Temple and Lehmann bounds for the Haken exciton potential in the s wave

In the continuum in three dimensions, H = −½∇² + V(r) in atomic units, with V(r) = −(1 + 0.25(e^(−2r) + e^(−4r)))/r. Bound the lowest level E with ℓ = 0, using N-term polynomials in r times r e^(−1.25r) or in r² times r e^(−0.4r²) as reduced radial functions. Errors are relative to the binding energy.

Bounds are rounded outwards (lower ones down, upper ones up), and Temple's parameter ρ is rounded down. Errors and the gap come from the printed numbers.

Temple's bound, E ≥ ⟨H⟩ − σ²/(ρ − ⟨H⟩) with σ² = ⟨H²⟩ − ⟨H⟩², follows from (H − E)(H − ρ) ≥ 0. It needs a ρ above ⟨H⟩ and no higher than the rest of this sector's spectrum. Interval arithmetic shows V ≥ −1.5/r. That Coulomb potential, a constant plus ½[−b/r] with b = 3, adds ½[−b²/(2n + 2)²] to that constant for n nodes. It therefore has its second level at ½[−(3/4)²] ≈ −0.2813, so take ρ = −0.29. For reference, node counting gives −0.61350687 < E < −0.61350686. The tables give the N-term Ritz upper bound, that state's variance and Temple bound, and Lehmann's lower bound. Brackets give errors from the middle of the node count's interval.

For u = r e^(−1.25r), Hu/u = 0.25/r − 0.78125 − 0.25e^(−2r)/r − 0.25e^(−4r)/r. ⟨1/r⟩ = 5/4 = 1.25, ⟨e^(−2r)/r⟩ = 125/324 ≈ 0.385802 and ⟨e^(−4r)/r⟩ = 125/676 ≈ 0.184911, so ⟨H⟩ ≈ −0.611428. The square is 0.0625/r² − 0.390625/r + 0.6103515625 − 0.125e^(−2r)/r² + 0.390625e^(−2r)/r − 0.0625e^(−4r)/r² + 0.390625e^(−4r)/r + 0.125e^(−6r)/r² + 0.0625e^(−8r)/r², so ⟨H²⟩ ≈ 0.19531250 − 0.48828125 + 0.61035156 − 0.21701389 + 0.15070409 − 0.07512019 + 0.07223095 + 0.11488971 + 0.04650298 ≈ 0.409576 and σ² ≈ 0.03573. Temple subtracts 0.03573/0.3214 ≈ 0.1112.
With u normalized and ru added, the matrices of 1, H and H² are S ≈ [[1, 1.2], [1.2, 1.92]], H ≈ [[−0.611428, −0.744591], [−0.744591, −0.735143]] and G ≈ [[0.409576, 0.632825], [0.632825, 1.72345]]. From the unrounded entries, Ritz's equation is λ² + 0.254307λ − 0.218601 ≈ 0. Lehmann's bound, the best Temple bound in the span, is the root below ρ of det(G − ρH − λ(H − ρS)), here λ² − 1.96269λ − 1.77047 ≈ 0.
N | Ritz | its σ² | its Temple bound | Lehmann
1 | −0.6114 (0.34%) | 0.0357 | −0.723 (18%) | −0.723 (18%)
2 | −0.6116 (0.31%) | 0.0424 | −0.744 (21%) | −0.672 (9.5%)
3 | −0.61313 (0.061%) | 0.0153 | −0.661 (7.7%) | −0.627 (2.2%)
4 | −0.61338 (0.021%) | 0.00665 | −0.634 (3.3%) | −0.6185 (0.81%)
6 | −0.613493 (0.0023%) | 0.00118 | −0.6172 (0.60%) | −0.61419 (0.11%)
8 | −0.6135050 (0.00030%) | 0.000221 | −0.61419 (0.11%) | −0.61361 (0.017%)
At N = 8 (0.1 s), the Ritz state's innermost 1% of probability carries 91% of σ², and its outermost 1% carries under 1%. The node count's ρ = −0.137 would take Lehmann's bound to −0.613564 (0.0093%).

For u = r e^(−0.4r²), Hu/u = −1/r + 1.2 − 0.32r² − 0.25e^(−2r)/r − 0.25e^(−4r)/r. ⟨1/r⟩ = 0.8√5/√π ≈ 1.009253, ⟨r²⟩ = 15/8 = 1.875, ⟨e^(−2r)/r⟩ ≈ 0.2145278 and ⟨e^(−4r)/r⟩ ≈ 0.07994783, so ⟨H⟩ ≈ −0.482872. The square is 1/r² − 2.4/r + 1.44 + 0.64r − 0.768r² + 0.1024r⁴ + 0.5e^(−2r)/r² − 0.6e^(−2r)/r + 0.16r e^(−2r) + 0.5625e^(−4r)/r² − 0.6e^(−4r)/r + 0.16r e^(−4r) + 0.125e^(−6r)/r² + 0.0625e^(−8r)/r², so ⟨H²⟩ ≈ 1.600000 − 2.422207 + 1.440000 + 0.807402 − 1.440000 + 0.600000 + 0.317890 − 0.128717 + 0.017065 + 0.209094 − 0.047969 + 0.003007 + 0.032312 + 0.012321 ≈ 1.00020 and σ² ≈ 0.76703. Temple subtracts 0.76703/0.19287 ≈ 3.977.
Adding r²u gives S ≈ [[1, 1.875], [1.875, 5.85938]], H ≈ [[−0.482872, −0.917929], [−0.917929, −0.611483]] and G ≈ [[1.0002, 0.827943], [0.827943, 2.96363]]. From the unrounded entries, Ritz's equation is λ² − 0.000606528λ − 0.233525 ≈ 0. Lehmann's is λ² + 2.34023λ − 5.94941 ≈ 0.
N | Ritz | its σ² | its Temple bound | Lehmann
1 | −0.48287 (21%) | 0.7670 | −4.46 (627%) | −4.46 (627%)
2 | −0.4829 (21%) | 0.755 | −4.40 (617%) | −3.88 (532%)
3 | −0.5495 (10%) | 0.768 | −3.51 (472%) | −2.63 (329%)
4 | −0.5524 (10%) | 0.815 | −3.66 (497%) | −2.55 (316%)
6 | −0.5735 (6.5%) | 0.858 | −3.60 (487%) | −2.24 (265%)
8 | −0.5839 (4.8%) | 0.879 | −3.58 (484%) | −2.10 (242%)
At N = 8 (1.3 s), the Ritz state's innermost 1% of probability carries 83% of σ², and its outermost 1% carries 1%.

With ρ = −0.29, the tables give at best −0.61361 ≤ E ≤ −0.6135050, a gap of 0.017%.